A moment hierarchy for spins 1/2 on a polyhedron of 10 quadrilaterals and 4 hexagons

All 20 sites have spin s = 1/2. H = Σ J Sᵢ·Sⱼ over 32 bonds:
J = 1 on the path 1–2–…–20, 1–4, 1–10, 2–19, 3–18, 5–10, 5–16, 6–15, 7–14, 8–13, 9–12, 11–16, 11–20, 17–20
It has 1,048,576 states and 8 site symmetries. Enclose its ground-state energy E₀.

Bounds are rounded outwards (lower ones down, upper ones up). Gaps and percentages come from the printed bounds.

Luttinger–Tisza. As a matrix, J + diag(μ) ⪰ 0 for μ = 3 on {1,2,3,4,6,7,8,9,12,13,14,15,17,18,19,20} and 4 on {5,10,11,16}. Then H + ½Σ μSᵢ² is a sum of squares, and E₀ ≥ −½Σ μ s(s+1) = −½(16×3×0.75 + 4×4×0.75) ≥ −24.000. With s² instead, unentangled states have ⟨H⟩ ≥ −8.000.

Or split H into solvable pieces and their symmetry images, and add up the minima. S(A) sums the spins on the sites A:
  0.5 S₅·S(4,6,10,16) ≥ −0.5×(1/2)×(2 + 1) = −0.75; likewise S₁₀·S(1,5,9,11), S₁₁·S(10,12,16,20) and S₁₆·S(5,11,15,17)
  0.5 S₁·S(2,4,10) ≥ −0.5×(1/2)×(3/2 + 1) = −0.625 [8 images]
  0.5 S₂·S(1,3,19) ≥ −0.5×(1/2)×(3/2 + 1) = −0.625 [8 images]
Pairs in several pieces get their full J: 2×0.5 = 1 on 1–2, 1–4, 1–10, 2–3, 2–19, 5–10 (and pairs equivalent by symmetry). So E₀ ≥ −4×0.75 − 8×0.625 − 8×0.625 = −13. Luttinger–Tisza's optimum would make 0.5 S₅·S(4,6,10,16) ≈ −1.50, below its minimum.

Singlets on 1–10, 2–19, 3–18, 4–5, 6–15, 7–14, 8–13, 9–12, 11–20, 16–17 give E₀ ≤ −10×0.75 = −7.5.

Matrix-product states of spin 0 keeping 10, 30 and 100 multiplets (0.8 s) certify E₀ ≤ −11.929, −11.942 and −11.942. From below, minimize ⟨H⟩ over moments that obey ⟨O†O⟩ ≥ 0 for O in a growing span of operators, and two commutator conditions that any ground state meets. Quadratics are Sᵢ·Sⱼ, Sᵢ×Sⱼ and the symmetric traceless tensors SᵢᵃSⱼᵇ. Gaps are relative to the best trial energy, −11.942:
  the identity and the 20 spins, which is Luttinger–Tisza with the best μ (30 moments, <0.1 s): E₀ ≥ −24.000, gap 101%
  + quadratics on the 32 bonds (224 moments, 0.1 s): E₀ ≥ −12.413, gap 3.9%
  + quadratics on 82 pairs within distance 2 (962 moments, 1 s): E₀ ≥ −12.297, gap 3.0%
  + quadratics on all 190 pairs (1928 moments, 9 s): E₀ ≥ −12.115, gap 1.4%
  + ⟨[H, Sᵢ·Sⱼ×Sₖ]⟩ = 0 (1928 moments, 8 s): E₀ ≥ −12.096, gap 1.3%
  + ⟨[O†, [H, O]]⟩ ≥ 0 (1928 moments, 29 s): E₀ ≥ −12.043, gap 0.85%
  + Sᵢ(Sⱼ·Sₖ) and Sᵢ·Sⱼ×Sₖ on connected sites (5098 moments, 74 s): E₀ ≥ −11.973, gap 0.26%
So −0.5987 ≤ E₀/20 ≤ −0.5971. Entanglement gains at least −8 + 11.942 = 3.942, and the enclosure's width, 0.031, is 0.79% of that.

The quadratics gain 11.885 in reaching −12.115. That bound falls to −12.222 (under 1% of the gain lost) without Sᵢ·Sⱼ, falls to −12.171 (under 1% of the gain lost) without Sᵢ×Sⱼ and falls to −12.121 (under 1% of the gain lost) without the tensors.

Uncertified mean ⟨Sᵢ·Sⱼ⟩ in the last relaxation (trial state in brackets), for 64 of the 190 pairs:
  distance 1: −0.381 (−0.380) on 8 pairs like 1–2, −0.443 (−0.442) on 4 pairs like 1–4, −0.323 (−0.322) on 8 pairs like 1–10, −0.428 (−0.427) on 4 pairs like 2–3, −0.361 (−0.361) on 4 pairs like 2–19, −0.353 (−0.351) on 4 pairs like 5–10
  distance 2: 0.223 (0.223) on 8 pairs like 1–3
  distance 3: −0.135 (−0.135) on 8 pairs like 1–6
  distance 4: 0.105 (0.105) on 8 pairs like 1–7
  distance 5: −0.103 (−0.105) on 8 pairs like 1–14
The pieces' gap of 8.9% arises as the trial state's unrounded correlations give 0.5 S₅·S(4,6,10,16) ≈ −0.67 against −0.75, 0.5 S₁·S(2,4,10) ≈ −0.57 against −0.625 and 0.5 S₂·S(1,3,19) ≈ −0.58 against −0.625.

With ⟨H⟩ at most the trial energy, quadratics and commutators certify that in any ground state ⟨Sᵢ·Sⱼ⟩, averaged over the 8 pairs like 1–10, is in [−0.368, −0.283], below the unentangled limit −0.25. Likewise S(S+1) ≤ 0.7, so the total spin is 0. As no loop is frustrated, Lieb–Mattis agrees.